Density-matrix bounds for NCCO as O–C1–C2 bends, (5e, 5o)

The model geometry is planar Cs, with these bond lengths in Å: C1–O 1.17; C1–C2 1.41; C2–N 1.17. Angles: O–C1–C2 138°, N–C2–C1 167°. Dihedral: O–C1–C2–N 180°. From there the angle O–C1–C2 is set to θ = 90°, 105°, 120°, 135°, 150°, 165° and 180°, the two arms turning rigidly in the molecular plane. At each point H is the Coulomb Hamiltonian of 5 electrons in the 5 natural orbitals of a ²A′ CASSCF/cc-pVDZ solution, with 11 inner orbitals (11 a′) kept full. This finite model is defined by its integrals in double precision, and its lower bounds say nothing about the continuum.

Orbitals at 135° (Cs labels; main atomic weights):
1 (a″): π(C–O, C–C, C–N); O 2p 30%, C1 2p 28%, C2 2p 25%
2 (a″): π(C1–O, C2–N); O 2p 34%, N 2p 33%, C2 2p 24%
3 (a′): mixed; C1 2p 52%, C1 2s 19%
4 (a″): π*(C1–O, C2–N); N 2p 33%, C1 2p 27%, O 2p 21%
5 (a″): π*(C–O, C–C, C–N); C1 2p 35%, C2 2p 32%, N 2p 18%

E(θ) is H's lowest doublet eigenvalue, in millihartree (mEh) from −204.973 hartree. The correlation energy will mean its depth below Φ, the high-spin determinant of these orbitals with most weight in that state. How do the lower bounds hold up along this path, and what do they prove about its shape?

Energy bounds are rounded outwards (lower ones down, upper ones up). The gaps and percentages that follow come from the printed numbers, and are rounded up where marked ≤.

⟨H⟩ is linear in the one- and two-electron density matrices (the moments), so its minimum under conditions that every state obeys is a lower bound, here certified in interval arithmetic. The minimizing moments are called the optimum. With annihilators a, occupations n = a†a and their total N, ⟨B†B⟩ ≥ 0 for any linear combination B of monomials aa (D), a†a† (Q) or a†a (G). For aaa (T1) or a†aa (T2), the three-electron terms cancel in ⟨B†B + BB†⟩ ≥ 0. With S_z = S = 1/2, the sum rules are ⟨X(N↑ − 3)⟩ = ⟨X(N↓ − 2)⟩ = ⟨XS₊⟩ = 0 for X = 1 or a†a.

Full CI gives the trial state Ψ (²A′), which is numerically exact, so the gaps below are the lower bounds' own slack.
θ | natural occupations | weight of Φ | correlation energy | E ≤
90° | 1.96 1.92 1.00 0.08 0.03 | 0.94 | 57.1 | 12.700
105° | 1.94 1.92 1.00 0.09 0.05 | 0.93 | 63.7 | −33.232
120° | 1.94 1.91 1.00 0.10 0.05 | 0.93 | 65.1 | −58.847
135° | 1.94 1.92 1.00 0.10 0.05 | 0.93 | 65.2 | −64.970
150° | 1.94 1.92 1.00 0.09 0.05 | 0.93 | 64.6 | −57.873
165° | 1.94 1.92 1.00 0.09 0.05 | 0.93 | 63.7 | −44.925
180° | 1.94 1.92 1.00 0.09 0.05 | 0.93 | 63.2 | −34.958

Lower bounds, with each gap as a share of the correlation energy:
θ | DQ | DQG | DQG+T1 | DQG+T1+T2
90° | −12.5 (44%) | 12.077 (1.1%) | 12.679 (0.037%) | 12.699 (≤ 0.0018%)
105° | −56.3 (36%) | −34.016 (1.2%) | −33.279 (0.074%) | −33.233 (≤ 0.0016%)
120° | −82.3 (36%) | −59.693 (1.3%) | −58.896 (0.075%) | −58.848 (≤ 0.0016%)
135° | −88.1 (35%) | −65.840 (1.3%) | −65.014 (0.067%) | −64.971 (≤ 0.0016%)
150° | −80.2 (35%) | −58.756 (1.4%) | −57.916 (0.067%) | −57.875 (≤ 0.0031%)
165° | −66.6 (34%) | −45.816 (1.4%) | −44.975 (0.078%) | −44.926 (≤ 0.0016%)
180° | −57.9 (36%) | −35.857 (1.4%) | −35.011 (0.084%) | −34.959 (≤ 0.0016%)
mean seconds | 0.08 | 0.2 | 0.3 | 1.3

Next is the DQG optimum, uncertified. An eigenvalue is the least value of a condition's mean square over B with coefficients of norm 1 (– if above −10⁻⁵).
θ | DQG gap | largest difference from Ψ's occupations | T1 eigenvalue | T2 eigenvalue | gap closed by T1
90° | 0.623 | 0.0010 | −0.0022 | −0.0034 | 97%
105° | 0.784 | 0.0016 | −0.0027 | −0.0046 | 94%
120° | 0.846 | 0.0018 | −0.0028 | −0.0049 | 94%
135° | 0.870 | 0.0021 | −0.0029 | −0.0050 | 95%
150° | 0.883 | 0.0023 | −0.0030 | −0.0051 | 95%
165° | 0.891 | 0.0024 | −0.0031 | −0.0051 | 94%
180° | 0.899 | 0.0023 | −0.0030 | −0.0050 | 94%

At 90°, Ψ has the leading weights |22100⟩ 0.940, |20120⟩ 0.029, |11111⟩ 0.0090 (digits are occupations of that point's natural orbitals, in order). The DQG optimum violates T1, for example on orbitals 1 [π(C1–O)] and 3 [in-plane π*(C1–O)]. For B = a₃↓a₃↑a₁↓ (braces are anticommutators), {B†, B} = n₁↓n₃↑n₃↓ + (1−n₁↓)(1−n₃↑)(1−n₃↓) = 1 − n₁↓ − n₃↑ − n₃↓ + n₁↓n₃↑ + n₁↓n₃↓ + n₃↑n₃↓ has the rounded mean 0.0000 in Ψ, but −0.0007 in that optimum. Alone, this inequality, the better of two tried, gives E ≥ 12.100, closing 3.7% of the gap.

At 135°, Ψ has the leading weights |22100⟩ 0.928, |11111⟩ 0.029, |20120⟩ 0.022. The DQG optimum violates T2, for example on orbitals 1 [π(C–O, C–C, C–N)], 4 [π*(C1–O, C2–N)] and 5 [π*(C–O, C–C, C–N)]. Take B₁ = a†₁↑a₄↓a₁↓ and B₂ = a†₅↑a₅↓a₄↓.
rounded mean of | Ψ | DQG
{B₁†, B₁} = (1−n₁↑)n₁↓n₄↓ + n₁↑(1−n₁↓)(1−n₄↓) = n₁↑ − n₁↑n₁↓ − n₁↑n₄↓ + n₁↓n₄↓ | 0.0128 | 0.0075
{B₂†, B₂} = n₄↓(1−n₅↑)n₅↓ + (1−n₄↓)n₅↑(1−n₅↓) | 0.0011 | −0.0004
{B₁†, B₂} = −[n₄↓ + (1−n₄↓)]a†₁↓a†₅↑a₅↓a₁↑ = −a†₁↓a†₅↑a₅↓a₁↑ | −0.0023 | −0.0038
The last column's −0.0004 for B₂ is already impossible, and the cross term makes it worse. For B = B₁ + 2B₂, ⟨B†B + BB†⟩ = 0.0075 − 4×0.0004 − 4×0.0038 = −0.0093, against 0.0080 in Ψ. Alone, this 2×2 block gives E ≥ −65.784, closing 6.4% of the gap.

That optimum also violates T1, for example on orbitals 1 [π(C–O, C–C, C–N)], 2 [π(C1–O, C2–N)] and 5 [π*(C–O, C–C, C–N)]. Take B₁ = a₅↓a₂↓a₁↑ and B₂ = a₅↑a₂↓a₁↓.
rounded mean of | Ψ | DQG
{B₁†, B₁} = n₁↑n₂↓n₅↓ + (1−n₁↑)(1−n₂↓)(1−n₅↓) = 1 − n₁↑ − n₂↓ − n₅↓ + n₁↑n₂↓ + n₁↑n₅↓ + n₂↓n₅↓ | 0.0119 | 0.0075
{B₂†, B₂} = n₁↓n₂↓n₅↑ + (1−n₁↓)(1−n₂↓)(1−n₅↑) | 0.0006 | −0.0001
{B₁†, B₂} = [n₂↓ + (1−n₂↓)]a†₁↑a†₅↓a₅↑a₁↓ = a†₁↑a†₅↓a₅↑a₁↓ | 0.0023 | 0.0038
The last column's −0.0001 for B₂ is already impossible, and the cross term makes it worse. For B = B₁ − 2B₂, ⟨B†B + BB†⟩ = 0.0075 − 4×0.0001 − 4×0.0038 = −0.0081, against 0.0051 in Ψ. Alone, this 2×2 block gives E ≥ −65.786, closing 6.2% of the gap.

At 180°, where the DQG gap is largest in mEh, Ψ has the leading weights |22100⟩ 0.932, |20120⟩ 0.023, |11111⟩ 0.022. The DQG optimum violates T2, for example on orbitals 1 [π(C1–O, C1–C2)], 4 [π*(C1–O, C2–N)] and 5 [π*(C–O, C–C, C–N)]. Take B₁ = a†₁↑a₄↓a₁↓ and B₂ = a†₅↑a₅↓a₄↓.
rounded mean of | Ψ | DQG
{B₁†, B₁} = (1−n₁↑)n₁↓n₄↓ + n₁↑(1−n₁↓)(1−n₄↓) = n₁↑ − n₁↑n₁↓ − n₁↑n₄↓ + n₁↓n₄↓ | 0.0092 | 0.0052
{B₂†, B₂} = n₄↓(1−n₅↑)n₅↓ + (1−n₄↓)n₅↑(1−n₅↓) | 0.0005 | −0.0002
{B₁†, B₂} = −[n₄↓ + (1−n₄↓)]a†₁↓a†₅↑a₅↓a₁↑ = −a†₁↓a†₅↑a₅↓a₁↑ | −0.0020 | −0.0032
The last column's −0.0002 for B₂ is already impossible, and the cross term makes it worse. For B = B₁ + 2B₂, ⟨B†B + BB†⟩ = 0.0052 − 4×0.0002 − 4×0.0032 = −0.0084, against 0.0032 in Ψ. Alone, this 2×2 block gives E ≥ −35.771, closing 9.6% of the gap.

That optimum also violates T1, for example on orbitals 1 [π(C1–O, C1–C2)], 2 [π(C2–N)] and 5 [π*(C–O, C–C, C–N)]. Take B₁ = a₅↓a₂↓a₁↑ and B₂ = a₅↑a₂↓a₁↓.
rounded mean of | Ψ | DQG
{B₁†, B₁} = n₁↑n₂↓n₅↓ + (1−n₁↑)(1−n₂↓)(1−n₅↓) = 1 − n₁↑ − n₂↓ − n₅↓ + n₁↑n₂↓ + n₁↑n₅↓ + n₂↓n₅↓ | 0.0091 | 0.0051
{B₂†, B₂} = n₁↓n₂↓n₅↑ + (1−n₁↓)(1−n₂↓)(1−n₅↑) | 0.0005 | −0.0001
{B₁†, B₂} = [n₂↓ + (1−n₂↓)]a†₁↑a†₅↓a₅↑a₁↓ = a†₁↑a†₅↓a₅↑a₁↓ | 0.0020 | 0.0032
The last column's −0.0001 for B₂ is already impossible, and the cross term makes it worse. For B = B₁ − 2B₂, ⟨B†B + BB†⟩ = 0.0051 − 4×0.0001 − 4×0.0032 = −0.0081, against 0.0031 in Ψ. Alone, this 2×2 block gives E ≥ −35.772, closing 9.5% of the gap.

One point's lower bound and another's upper bound enclose E(180°) − E(135°), which the trial energies put at 30.012.
conditions | at least | at most | width over that
DQG | −35.857 − (−64.970) = 29.113 | −34.958 − (−65.840) = 30.882 | 5.9%
DQG+T1 | −35.011 − (−64.970) = 29.959 | −34.958 − (−65.014) = 30.056 | 0.32%
DQG+T1+T2 | −34.959 − (−64.970) = 30.011 | −34.958 − (−64.971) = 30.013 | 0.0067%
DQG proves that 135° is the lowest of these points in this orbital space, whereas DQ cannot rule out 120°, 150° or 165°.